Closed-walk bounds for the Γ-matrix Kitaev model on the rectangular lattice, K = (2, 3)

Spins 3/2, each with five anticommuting Hermitian matrices Γ that square to 1, sit on the infinite rectangular lattice (a square lattice of coupled chains). Its 2D cell has one site (A), and A(1,0) is A shifted by (1,0) cells. Each cell's two bonds form two symmetry classes:
class 1, K₁ = 2: A–A(1,0) (making chains)
class 2, K₂ = 3: A–A(0,1) (making chains)
A site uses a different Γ for each of its bonds in H = Σ K ΓᵢΓⱼ. Bound the ground-state energy per site, e, without assuming a flux sector.

Bounds are rounded outwards (lower ones down, upper ones up), and any percentage after “over” down. Gaps come from the printed bounds.

Kitaev's mapping turns H into free Majorana fermions with conserved bond signs uᵢⱼ = −uⱼᵢ = ±1. For the best signs, e = −⟨|ε|⟩/2, averaged over the eigenvalues ε of Mᵢⱼ = iKuᵢⱼ. Row sums show |ε| ≤ 10. The moments μₙ = ⟨εⁿ⟩ count closed walks, and odd loops cancel against their reverses. Let w₁, w₂, w₃ be the mean product of iu around these loops, from −1 (π flux) to 1:
w₁: A–A(1,0)–A(1,1)–A(0,1), one square a cell
w₂: A–A(1,0)–A(1,1)–A(1,2)–A(0,2)–A(0,1), one hexagon a cell
w₃: A–A(1,0)–A(2,0)–A(2,1)–A(1,1)–A(0,1), one hexagon a cell
With ΣK² = 26 at A,
  μ₂ = 26
  μ₄ = 1158 + 288w₁
  μ₆ = 60788 + 33696w₁ + 3888w₂ + 1728w₃
  μ₈ = 3478150 + 3030336w₁ + 601344w₂ + 301824w₃ + 242496v
where −1 ≤ v ≤ 1 averages the nine further loops a cell that 8 steps can trace.

Cauchy–Schwarz gives e ≥ −√μ₂/2 ≥ −2.5496. An even polynomial that touches t = |ε| from above at 4 and 6 uses more:
  71424 + 9328t² − 128t⁴ + t⁶ − 48000t = (t − 4)²(t − 6)²(124 + 20t + t²) ≥ 0.
Averaging gives 48000⟨|ε|⟩ ≤ 226516 − 3168w₁ + 3888w₂ + 1728w₃, which is at most 235300, at w₁ = −1, w₂ = 1 and w₃ = 1. So e ≥ −2353/960 > −2.4511.

For a trial sector, take u = 1 along each bond as listed, but −1 on A(0,1)–A(0,2), repeated by (1,1) and (1,−1). Then w₁ = −1, w₂ = 1 and w₃ = 1, and this sector has μ₄ = 870 and μ₆ = 32708. Hölder's inequality gives e ≤ −√(μ₂³/μ₄)/2 ≤ −2.2473, and polynomials under |ε| of degree 8, 12 and 60 give −2.3822, −2.4096 and −2.4276. An uncertified band sum is −2.4279.

Any even polynomial above |ε| on [0, 10] bounds e from below once every loop is given its worst flux. A linear program picks one of each degree, and Sturm's theorem checks it. The last two columns describe the uncertified optimum, and like the gap they use the loop relations.
degree | loop types | e ≥ | with loop relations | relative gap to −2.4276 | touches at t | w₁, w₂, w₃
2 | 0 | −2.5496 | −2.5496 | 5.0% | 5.1 | –
4 | 1 | −2.5060 | −2.5060 | 3.2% | 4.8, 10.0 | −1
6 | 3 | −2.4484 | −2.4484 | 0.86% | 3.5, 6.3 | −1, 1, 1
8 | 8 | −2.4484 | −2.4445 | 0.70% | 3.3, 6.2, 10.0 | −1, 1, 1
10 | 26 | −2.4484 | −2.4362 | 0.35% | 2.8, 5.5, 7.1 | −0.99, 1, 1
12 | 95 | −2.4484 | −2.4342 | 0.27% | 2.5, 5.0, 6.7, 10.0 | −1, 1, 1
The 9766 loop relations at degree 12 are among the linear inequalities that follow when two loops' signs fix that of a third.

The best lower bound is the table's entry for degree 12 with loop relations, from a separate polynomial that isn't printed. So −2.4342 ≤ e ≤ −2.4276. At degree 12 with the loop relations, w₁ ≥ −0.92 would force e ≥ −2.4266, so over 96% of those squares have π flux; and w₂ ≤ 0.9 would force e ≥ −2.4270, so over 95% of those hexagons have zero flux; and w₃ ≤ 0.87 would force e ≥ −2.4273, so over 93% of those hexagons have zero flux.